Two-sided bounds on the four lowest ³P° levels of Ar¹⁶⁺

Two electrons move in continuous space around a fixed nucleus of charge 18. In atomic units,
H = p₁²/2 + p₂²/2 − 18/r₁ − 18/r₂ + 1/r₁₂.
The ³P° sector has L = 1, odd parity and antisymmetry in the positions of 1 and 2. Its continuum starts at E∞ = −162, the 1s energy of Ar¹⁷⁺. Enclose its lowest levels E₁ ≤ E₂ ≤ E₃ ≤ E₄, relative to the binding energies Bₖ = E∞ − Eₖ.

Bounds and the final ranges are rounded outwards (lower ends down, upper ends up). Gaps, shortfalls and percentages in the text come from the printed numbers, unless stated otherwise.

Dropping the repulsion. Removing the positive term 1/r₁₂ lowers every level and leaves the hydrogenic energies −162/n₁² − 162/n₂², of which those with both particles above 1s lie in the continuum. So E₁ ≥ −202.500 (1s2p), E₂ ≥ −180.000 (1s3p), E₃ ≥ −172.125 (1s4p), E₄ ≥ −168.480 (1s5p) and E₅ ≥ −166.500 (1s6p). These products are antisymmetrized. The radial functions begin 1s ∝ exp(−18r), 2p ∝ r exp(−9r), 3p ∝ r(1 − 3r) exp(−6r), 4p ∝ r(1 − 4.5r + 4.05r²) exp(−4.5r) and 5p ∝ r(1 − 5.4r + 7.776r² − 3.11r³) exp(−3.6r).

Bazley's projection. Part of the repulsion can be put back: summed over the lowest j of these states, Cauchy–Schwarz gives 1/r₁₂ ≥ Σ |m⟩(D⁻¹)ₘₙ⟨n| with Dₘₙ = ⟨m|r₁₂|n⟩. For 1s2p, 1s3p, 1s4p and 1s5p,
D ≈ [0.299, −0.0917, −0.0373, −0.0222; −0.0917, 0.702, −0.206, −0.0838; −0.0373, −0.206, 1.28, −0.353; −0.0222, −0.0838, −0.353, 2.03],
D⁻¹ ≈ [3.54, 0.538, 0.217, 0.0987; 0.538, 1.60, 0.308, 0.125; 0.217, 0.308, 0.884, 0.169; 0.0987, 0.125, 0.169, 0.528],
whose diagonal keeps 87%, 85%, 83% and 76% of their mean repulsions 4.06, 1.88, 1.07 and 0.694. Adding such a matrix, unrounded, to the j energies and diagonalizing gives the bounds below, for some of the j tried. States left out keep their energies, and are named in brackets where they set a bound.
j | up to | E₁ ≥ | E₂ ≥ | E₃ ≥ | E₄ ≥ | E₅ ≥
1 | 1s2p | −199.156 | −180.000 (1s3p) | −172.125 (1s4p) | −168.480 (1s5p) | −166.500 (1s6p)
2 | 1s3p | −199.026 | −178.507 | −172.125 (1s4p) | −168.480 (1s5p) | −166.500 (1s6p)
4 | 1s5p | −198.972 | −178.402 | −171.237 | −167.942 | −166.500 (1s6p)
5 | 1s6p | −198.963 | −178.389 | −171.220 | −167.910 | −166.125
6 | 1s7p | −198.958 | −178.382 | −171.211 | −167.898 | −166.103
17 | 1s18p | −198.945 | −178.366 | −171.194 | −167.880 | −166.081

Temple and Lehmann. Take the bound on E₅, rounded down, as ρ = −166.09. No level lies between E₄ and ρ, so (H − E₄)(H + 166.09) ≥ 0. Any ψ with ⟨H⟩ < −166.09 and variance σ² then gives E₄ ≥ ⟨H⟩ − σ²/(−166.09 − ⟨H⟩). Temple's bound uses the fourth Rayleigh–Ritz function, and Lehmann's the function that maximizes the right-hand side, among
ψ = [w₂P(Ω) + w₁P(Ω − 2)] exp(−18r₁ − 3.4r₂) + w₂P(Ω − 2) exp(−21r₁ − 21r₂) − (1 ↔ 2),
where wⱼ = xⱼ + iyⱼ, and each P(n) is any polynomial of degree n in r₁, r₂, r₁₂ (absent for n < 0). For φ = w₂ exp(−18r₁ − 3.4r₂), with θᵢ the angle at particle i,
Hφ/φ ≈ −167.78 − 11.2/r₂ + 1/r₁₂,
[H, r₁₂]φ/φ ≈ −3/r₁₂ + 18 cos θ₁ + 3.4 cos θ₂ + w₁/(w₂r₁₂),
so a factor 1 + 0.5r₁₂ cancels φ's pole at r₁₂ = 0. In ψ the exchange term adds a node there, which changes that factor to 1 + 0.25r₁₂. The table gives the Ritz upper bound, that function's variance, the two lower bounds, and the gap from Lehmann to Ritz.
Ω | terms | Ritz | σ² | Temple | Lehmann | gap/B₄ | seconds
1 | 4 | 33.0 | 94300 | – | – | – | 0.02
2 | 12 | −92.6 | 24900 | – | – | – | 0.05
3 | 28 | −167.802 | 0.0738 | −167.846 | −167.824 | 0.0038 | 0.1
4 | 55 | −167.80305 | 0.0111 | −167.8096 | −167.8069 | 6.6e-4 | 0.3
5 | 96 | −167.80306 | 0.00129 | −167.80382 | −167.80345 | 6.7e-5 | 0.8
6 | 154 | −167.803068 | 1.15e-4 | −167.803136 | −167.803103 | 6.0e-6 | 2
7 | 232 | −167.8030683 | 1.20e-5 | −167.8030754 | −167.8030720 | 6.4e-7 | 5
Up to Ω = 2 the Ritz value exceeds −166.09, so no lower bound is given. Interval arithmetic certifies −167.8030720 ≤ E₄ ≤ −167.8030683, and the upper bound gives the scale B₄ ≈ 5.803.

A certificate of 11 terms:
ψ = (1 − 5.149r₂ + 7.054r₂² − 2.681r₂³ + 0.0002966r₂r₁₂²) w₂ exp(−18r₁ − 3.4r₂) + (−0.001312 + 0.00249r₂ − 0.005851r₁) w₁ exp(−18r₁ − 3.4r₂) + (0.01904 + 0.1749r₁ + 0.4309r₁₂) w₂ exp(−21r₁ − 21r₂) − (1 ↔ 2)
has ⟨H⟩ ≈ −167.8028 and σ² ≈ 0.0378. Subtracting 0.0378/1.7128 gives E₄ ≥ −167.825, which is 0.0038 B₄ short of the upper bound. Refitting without each term in turn, with unrounded coefficients, multiplies the shortfall by 120, 120, 140, 150, 1.0, 1.0, 1.1, 1.1, 1.1, 1.2, 2.2.

What mattered for E₄. With the space at Ω = 5 restricted in one way at a time, the unrounded bounds lie this far from the unrounded Ritz value at Ω = 7, in units of B₄:
restriction | terms | Ritz above | Lehmann below
full space | 96 | 2.2e-7 | 6.6e-5
without exp(−21r₁ − 21r₂) | 76 | 1.6e-5 | 0.0030
no r₁₂ in P | 41 | 1.8e-5 | 0.0045
even powers of r₁₂ in P | 60 | 4.0e-6 | 0.0024
P linear in r₁₂ | 68 | 5.1e-7 | 2.8e-4
P quadratic in r₁₂ | 84 | 2.5e-7 | 8.4e-5
only the factor w₂ | 76 | 2.9e-7 | 8.2e-5
exact cusps for each factor and exponential | 73 | 1.2e-4 | 0.017

Level 3. The lower bound on E₄, rounded down, now serves as ρ = −167.81, with
ψ = [w₂P(Ω) + w₁P(Ω − 2)] exp(−18r₁ − 4.2r₂) + w₂P(Ω − 2) exp(−21r₁ − 21r₂) − (1 ↔ 2). Its first term has Hφ/φ ≈ −170.82 − 9.6/r₂ + 1/r₁₂.
Ω | terms | Ritz | σ² | Temple | Lehmann | gap/B₃ | seconds
1 | 4 | −22.3 | 10700 | – | – | – | 0.02
2 | 12 | −171.07057 | 0.4874 | −171.23 | −171.145 | 0.0082 | 0.06
3 | 28 | −171.07648 | 0.0805 | −171.102 | −171.093 | 0.0018 | 0.2
4 | 55 | −171.07660 | 0.0125 | −171.0805 | −171.0792 | 2.9e-4 | 0.4
5 | 96 | −171.07662 | 0.00132 | −171.07703 | −171.07686 | 2.6e-5 | 0.8
6 | 154 | −171.07662339 | 1.10e-4 | −171.076658 | −171.076644 | 2.3e-6 | 2
7 | 232 | −171.07662345 | 1.39e-5 | −171.0766278 | −171.0766260 | 2.8e-7 | 5
Up to Ω = 1 the Ritz value exceeds −167.81, so no lower bound is given. So −171.0766260 ≤ E₃ ≤ −171.07662345, and the upper bound gives the scale B₃ ≈ 9.077.

A certificate of 10 terms:
ψ = (1 − 4.39r₂ + 0.02r₁₂ + 4.03r₂² − 0.0297r₁₂² − 0.288r₂³ + 0.0186r₂r₁₂²) w₂ exp(−18r₁ − 4.2r₂) + (0.0153 + 0.201r₁ + 0.364r₁₂) w₂ exp(−21r₁ − 21r₂) − (1 ↔ 2)
has ⟨H⟩ ≈ −171.0763 and σ² ≈ 0.0691. Subtracting 0.0691/3.2663 gives E₃ ≥ −171.098, which is 0.0024 B₃ short of the upper bound. Refitted without each term in turn, the shortfall grows by factors of 55, 38, 1.2, 16, 1.2, 1.4, 1.2, 1.1, 1.3, 1.8.

Lehmann's bound on E₃ at Ω = 5, with other proved values of ρ, each rounded down, and its shortfall from the upper bound −171.07662345:
level that ρ bounds, and how | ρ | E₃ ≥ | shortfall/B₃
E₄, no repulsion | −168.48 | −171.07692 | 3.3e-5
E₄, Bazley, j = 17 | −167.88 | −171.07686 | 2.6e-5
E₄, as above | −167.81 | −171.07686 | 2.6e-5
Lehmann's method can also skip a level. Bazley gives E₅ ≥ −166.09, and if (H − E)(H + 166.09) is negative on a two-dimensional space, then two levels lie in between, so E₃ > E. At Ω = 5 that gives E₃ ≥ −171.07678, and cuts the shortfall from 2.6e-5 to 1.7e-5 B₃.

Level 2. The lower bound on E₃, rounded down, now serves as ρ = −171.08, with
ψ = [w₂P(Ω) + w₁P(Ω − 2)] exp(−18r₁ − 7.4r₂) + w₂P(Ω − 2) exp(−21r₁ − 21r₂) − (1 ↔ 2). Its first term has Hφ/φ ≈ −189.38 − 3.2/r₂ + 1/r₁₂.
Ω | terms | Ritz | σ² | Temple | Lehmann | gap/B₂ | seconds
1 | 4 | −175.4 | 111 | −202 | −198 | 1.4 | 0.03
2 | 12 | −178.00 | 18.8 | −180.8 | −178.39 | 0.024 | 0.08
3 | 28 | −178.158 | 1.40 | −178.36 | −178.171 | 8.0e-4 | 0.2
4 | 55 | −178.16459 | 0.0557 | −178.1725 | −178.16523 | 4.0e-5 | 0.4
5 | 96 | −178.164758 | 0.00187 | −178.16503 | −178.164809 | 3.2e-6 | 1
6 | 154 | −178.1647623 | 8.31e-5 | −178.164775 | −178.1647685 | 3.8e-7 | 2
7 | 232 | −178.16476237 | 1.34e-5 | −178.1647643 | −178.1647636 | 7.6e-8 | 5
At Ω = 2, by the unrounded values, Lehmann gives up about 0.13 in ⟨H⟩ to cut σ² from 18.8 to 3.49. So −178.1647636 ≤ E₂ ≤ −178.16476237, and the upper bound gives the scale B₂ ≈ 16.16.

A certificate of 9 terms:
ψ = (1 − 1.91r₂ − 0.63r₁r₂ + 0.623r₁r₁₂ − 7.85r₂³ + 1.46r₁r₂² − 1.44r₁r₂r₁₂) w₂ exp(−18r₁ − 7.4r₂) + (−0.0676 + 0.263r₁₂) w₂ exp(−21r₁ − 21r₂) − (1 ↔ 2)
has ⟨H⟩ ≈ −178.14315 and σ² ≈ 0.3236. Subtracting 0.3236/7.06315 gives E₂ ≥ −178.189, which is 0.0015 B₂ short of the upper bound. Refitted without each term in turn, the shortfall grows by factors of 170, 43, 1.6, 1.6, 480, 1.4, 1.4, 2.3, 1.5.

Where the slack in E₂ is. By quadrature, each range of the larger distance holds these shares of the Ritz function's probability and variance:
max(r₁, r₂) | probability at Ω = 5 | σ² at Ω = 2 | σ² at Ω = 5
below 0.03 | < 0.1% | 5.7% | 17.4%
0.03 to 0.1 | 0.7% | 47.6% | 41.7%
0.1 to 0.7 | 43.4% | 41.7% | 30.8%
0.7 to 2 | 55.9% | 5.0% | 9.2%
above 2 | < 0.1% | < 0.1% | 0.9%

Level 1. The lower bound on E₂, rounded down, now serves as ρ = −178.2, with
ψ = [w₂P(Ω) + w₁P(Ω − 2)] exp(−18r₁ − 11r₂) + w₂P(Ω − 2) exp(−21r₁ − 21r₂) − (1 ↔ 2). Its first term has Hφ/φ ≈ −222.5 + 4/r₂ + 1/r₁₂.
Ω | terms | Ritz | σ² | Temple | Lehmann | gap/B₁ | seconds
0 | 1 | −195 | 205 | −208 | −208 | 0.36 | 0.02
1 | 4 | −198.34 | 20.2 | −199.4 | −198.70 | 0.0099 | 0.02
2 | 12 | −198.5079 | 1.00 | −198.558 | −198.5145 | 1.8e-4 | 0.06
3 | 28 | −198.51080 | 0.03453 | −198.5126 | −198.51136 | 1.5e-5 | 0.1
4 | 55 | −198.510851 | 0.00283 | −198.51100 | −198.51096 | 3.0e-6 | 0.4
5 | 96 | −198.5108529 | 4.71e-4 | −198.510877 | −198.510871 | 5.0e-7 | 0.9
6 | 154 | −198.51085313 | 8.51e-5 | −198.5108574 | −198.5108562 | 8.4e-8 | 2
At Ω = 2, by the unrounded values, Lehmann gives up about 0.012 in ⟨H⟩ to cut σ² from 1.00 to 0.384. So −198.5108562 ≤ E₁ ≤ −198.51085313, and the upper bound gives the scale B₁ ≈ 36.51.

A certificate of 8 terms:
ψ = (1 + 2.1r₂ + 0.2r₁₂ + 2.9r₂² − 0.6r₁r₂ + 0.61r₁r₁₂ − 0.22r₁₂² + 3.3r₂³) w₂ exp(−18r₁ − 11r₂) − (1 ↔ 2)
has ⟨H⟩ ≈ −198.50873 and σ² ≈ 0.110. Subtracting 0.110/20.30873 gives E₁ ≥ −198.5142, which is 9.2e-5 B₁ short of the upper bound. Refitted without each term in turn, the shortfall grows by factors of 1400, 150, 9.7, 6.8, 2.8, 2.9, 3.3, 2.3.

Uncertified moments of three trial functions for E₁, where a cusp is the mean logarithmic slope of ψ at contact:
function | Ritz, Ω = 2 | Lehmann, Ω = 2 | Ritz, Ω = 6
⟨r₁⟩ = ⟨r₂⟩ | 0.1866 | 0.1840 | 0.1870
⟨r₁₂⟩ | 0.3102 | 0.3054 | 0.3109
⟨1/r₁₂⟩ | 3.918 | 3.966 | 3.914
cusp in r₁ (Kato's value: −18) | −18.01 | −18.00 | −18.00

Larger spaces. Extra terms can go into a higher degree, or into tighter exponentials. With each ρ unchanged:
level | added to ψ | Ω | terms | Ritz | Lehmann | gap/Bₖ | seconds
E₁ | none | 9 | 460 | −198.510853157 | −198.510853226 | 1.9e-9 | 10
E₁ | w₂P(Ω − 3) exp(−63r₁ − 63r₂) | 9 | 544 | −198.5108531573 | −198.5108531619 | 1.3e-10 | 20
E₁ | w₂P(Ω − 3) exp(−63r₁ − 63r₂) + w₂P(Ω − 4) exp(−190r₁ − 190r₂) | 10 | 820 | −198.51085315734 | −198.51085315790 | 1.5e-11 | 50
E₂ | none | 9 | 460 | −178.16476238 | −178.16476251 | 8.0e-9 | 30
E₂ | w₂P(Ω − 3) exp(−63r₁ − 63r₂) | 9 | 544 | −178.1647623805 | −178.1647623893 | 5.4e-10 | 40
E₂ | w₂P(Ω − 3) exp(−63r₁ − 63r₂) + w₂P(Ω − 4) exp(−190r₁ − 190r₂) | 10 | 820 | −178.1647623805 | −178.1647623817 | 7.4e-11 | 100
E₃ | none | 9 | 460 | −171.07662346 | −171.07662369 | 2.5e-8 | 20
E₃ | w₂P(Ω − 3) exp(−63r₁ − 63r₂) | 9 | 544 | −171.076623460 | −171.076623479 | 2.1e-9 | 20
E₃ | w₂P(Ω − 3) exp(−63r₁ − 63r₂) + w₂P(Ω − 4) exp(−190r₁ − 190r₂) | 10 | 820 | −171.0766234604 | −171.0766234629 | 2.8e-10 | 70
E₄ | none | 9 | 460 | −167.80306832 | −167.80306861 | 5.0e-8 | 10
E₄ | w₂P(Ω − 3) exp(−63r₁ − 63r₂) | 9 | 544 | −167.803068329 | −167.803068355 | 4.5e-9 | 20
E₄ | w₂P(Ω − 3) exp(−63r₁ − 63r₂) + w₂P(Ω − 4) exp(−190r₁ − 190r₂) | 10 | 820 | −167.8030683293 | −167.8030683326 | 5.7e-10 | 60
Each level's first gap divided by its second is 15 for E₁, 15 for E₂, 12 for E₃ and 11 for E₄. The best bounds are −198.51085315790 ≤ E₁ ≤ −198.51085315734, −178.1647623817 ≤ E₂ ≤ −178.1647623805, −171.0766234629 ≤ E₃ ≤ −171.0766234604 and −167.8030683326 ≤ E₄ ≤ −167.8030683293.

Bazley's slack. At j = 17, with an eigenvector of about 1.00 1s2p − 0.028 1s3p − 0.0088 1s4p − 0.0044 1s5p + …, the bound E₁ ≥ −198.945 falls short of the best upper bound by 0.012 B₁. By the unrounded bounds, adding the single state 2s2p recovers 5.6% of the shortfall, 2s3p 0.47%, 2p3s 0.28%, 2p3d 1.1%, 3s3p 0.025% and 3p3d 0.15%. These gains needn't add, and these states together recover 8.5%.

What follows. Far out, the outer electron feels −17/r, so B = 144.5/ν² defines an effective quantum number ν. One unit of energy is about 27.211 eV, and the approximate values come from the lower ends. The last 3 columns show how far each lower bound falls short of the best upper one, divided by that level's scale.
k | Bₖ | ≈ Bₖ in eV | ν | no repulsion | Bazley | Lehmann
1 | 36.51085315734 to 36.51085315790 | 993 | 1.989 to 1.990 | 0.11 | 0.012 | 1.5e-11
2 | 16.1647623805 to 16.1647623817 | 440 | 2.989 to 2.990 | 0.11 | 0.012 | 7.4e-11
3 | 9.0766234604 to 9.0766234629 | 247 | 3.989 to 3.990 | 0.12 | 0.013 | 2.8e-10
4 | 5.8030683293 to 5.8030683326 | 158 | 4.9900 to 4.9901 | 0.12 | 0.013 | 5.7e-10
A separate calculation by the same method puts the ¹S ground state between −312.90718607663 and −312.90718607661, so in this nonrelativistic model E₁ lies 114.39633291871 to 114.39633291929 above it, or about 3113 eV.